Weighted cluster bounds for the depleted Kondo model on the Lieb lattice at n = 1

Spin-½ electrons move on an infinite two-dimensional lattice with sites A, B and C in each cell. Each site i of kind B or C also has a localized spin ½, labelled i′. Each cell's bonds, with the far end's cell offset in brackets, are A–B, A–C, B–A(1,0), C–A(0,1). Coordination numbers are 4 for A, and 2 for B and C.

  H = −Σ_bonds t T_ij + Σ_sites J_K S_i·S_i′,

with T_ij = Σ_σ (c†_iσ c_jσ + h.c.) and S_i the spin at i. Here t = 1; J_K = 0 on A; J_K = 1 on B and C. There is n = 1 electron per site, and e is the ground-state energy per site. How well do clusters of 2 to 6 sites, and stars, bound e from below?

Bounds are rounded outwards (lower ones down, upper ones up), and levels are rounded down unless marked “about”. Unless stated otherwise, gaps and percentages come from the printed numbers.

Single bonds. Sharing each site's terms equally among its bonds writes H as a sum of two-site operators h.
  4 per cell (1 = A, 2 = B): h = −T_12 + 0.5 S_2·S_2′. With N = 0 to 4 electrons the lowest levels are 0, −0.1875 − 0.0625√265 ≥ −1.2050, −2.0134, −0.1875 − 0.0625√265 ≥ −1.2050 and 0.
The minima add, so e ≥ 4 × (−2.0134)/3 ≥ −2.6846.

Stars. Give each site its own terms and half of each of its bonds. Its neighbours then enter through a single orbital 2, with hopping ½√(Σt²).
  A: Σt² = 4 × 1², so h = −T_12, with lowest levels 0, −1, −2, −1 and 0 for N = 0 to 4.
  B and C: Σt² = 2 × 1², so h = −√0.5 T_12 + S_1·S_1′, with lowest levels 0, −0.375 − 0.125√41 ≥ −1.1754, −1.5101, −0.375 − 0.125√41 ≥ −1.1754 and 0 for N = 0 to 4.
So e ≥ [−2.0000 + 2 × (−1.5101)]/3 = −1.6734.

Upper bounds come from trial states. Uncorrelated sites, filled at random so as to minimize just the on-site terms, have energy −0.5. A Fermi sea among frozen local spins (a net spin of 0.17 per site) gives e ≤ −1.3640. Separate strips holding 7/8 of the bonds, in matrix-product states of bond dimension 120, give e ≤ −1.3939. A gap is the distance from a lower bound to −1.3939, relative to the energy −0.5 + 1.3939 = 0.8939 gained over the uncorrelated sites.

Anderson's clusters. Averaging a ground state over the lattice's symmetries keeps its energy and gives equivalent terms equal means. The equivalent sites are B ~ C. So if a cluster operator h has the same total coefficient, for each type of term, as one cell of H, then 3e = ⟨h⟩, which is at least the lowest level λ of h over all sectors of particle number and Sᶻ. Particle–hole symmetry makes a chemical potential unnecessary. A cluster's means refer to the lowest state of h, or to a mixture if there are several. The table gives the lower bound on e when each total is shared equally, and when the shares are optimized. Sites are named by position, so B10 is site B of cell (1,0).
row | sites | shape | bonds | largest sector | equal weights | optimized | gap | seconds
(a) | A00 B00 C00 | path | 2 | 28 | −2.0764 | −2.0764 | 76% | <0.1
(b) | A00 B00 A10 | path | 2 | 18 | −1.9122 | −1.9122 | 58% | <0.1
(c) | B01 C10 A11 B11 | star | 3 | 173 | −1.8091 | −1.8091 | 46% | <0.1
(d) | A00 B00 C00 A01 | path | 3 | 104 | −2.0188 | −1.9122 | 58% | 0.2
(e) | B01 C10 A11 B11 C11 | star | 4 | 1126 | −1.6488 | −1.6488 | 29% | 0.3
(f) | A01 B01 C10 A11 B11 C11 | tree | 5 | 4272 | −1.7659 | −1.6049 | 24% | 8
With equal weights (d) and (f) each lose to some smaller cluster.

Number the sites as listed, from 1. Row (d) has bonds 12 13 34. In its certificate, h is the sum over rows of the coefficient times the average of the operators.
operators | equal share | mean at equal shares (uncertified) | optimized coefficient, rounded
T_ij, total −4:
  T_12 | 1/3 | 1.73 | 0
  T_13 | 1/3 | 0.91 | −2
  T_34 | 1/3 | 1.75 | −2
S_i·S_i′ on B and C, total 2:
  S_2·S_2′ | 1/2 | −0.13 | 0
  S_3·S_3′ | 1/2 | −0.08 | 2
With 0, 1, 2, … electrons the lowest levels are about 0.00, −3.68, −5.737, −5.737, −5.737, −5.737, −5.737, −3.68, 0.00. The proved minimum gives e ≥ −5.7366/3 = −1.9122. Equal weights let ⟨T_34⟩ exceed ⟨T_13⟩ by 0.84, and the optimum brings both to about 1.39. Site 2 ends up unused.

Reweighting (d) gains 0.1066, or 17% of its gap at equal weights. By the unrounded bounds of separate runs, reweighting only T_ij gives 73% of that gain and only S_i·S_i′ gives 2%.

The gap 0.5183 of (d) splits among the terms of H by the difference of their uncertified means:
term | coefficient per site | mean in the bound | in the best trial state | part of the gap
T_ij | −4/3 | 1.391 | 0.859 | 0.709
S_i·S_i′ on B and C | 2/3 | −0.087 | −0.373 | −0.191

Result: −1.6049 ≤ e ≤ −1.3939, a gap of 24%. The lower bound comes from row (f), by a separate certificate that is not shown. The best mean-field energy found, −1.3640, is too high by 0.0299 to 0.2409.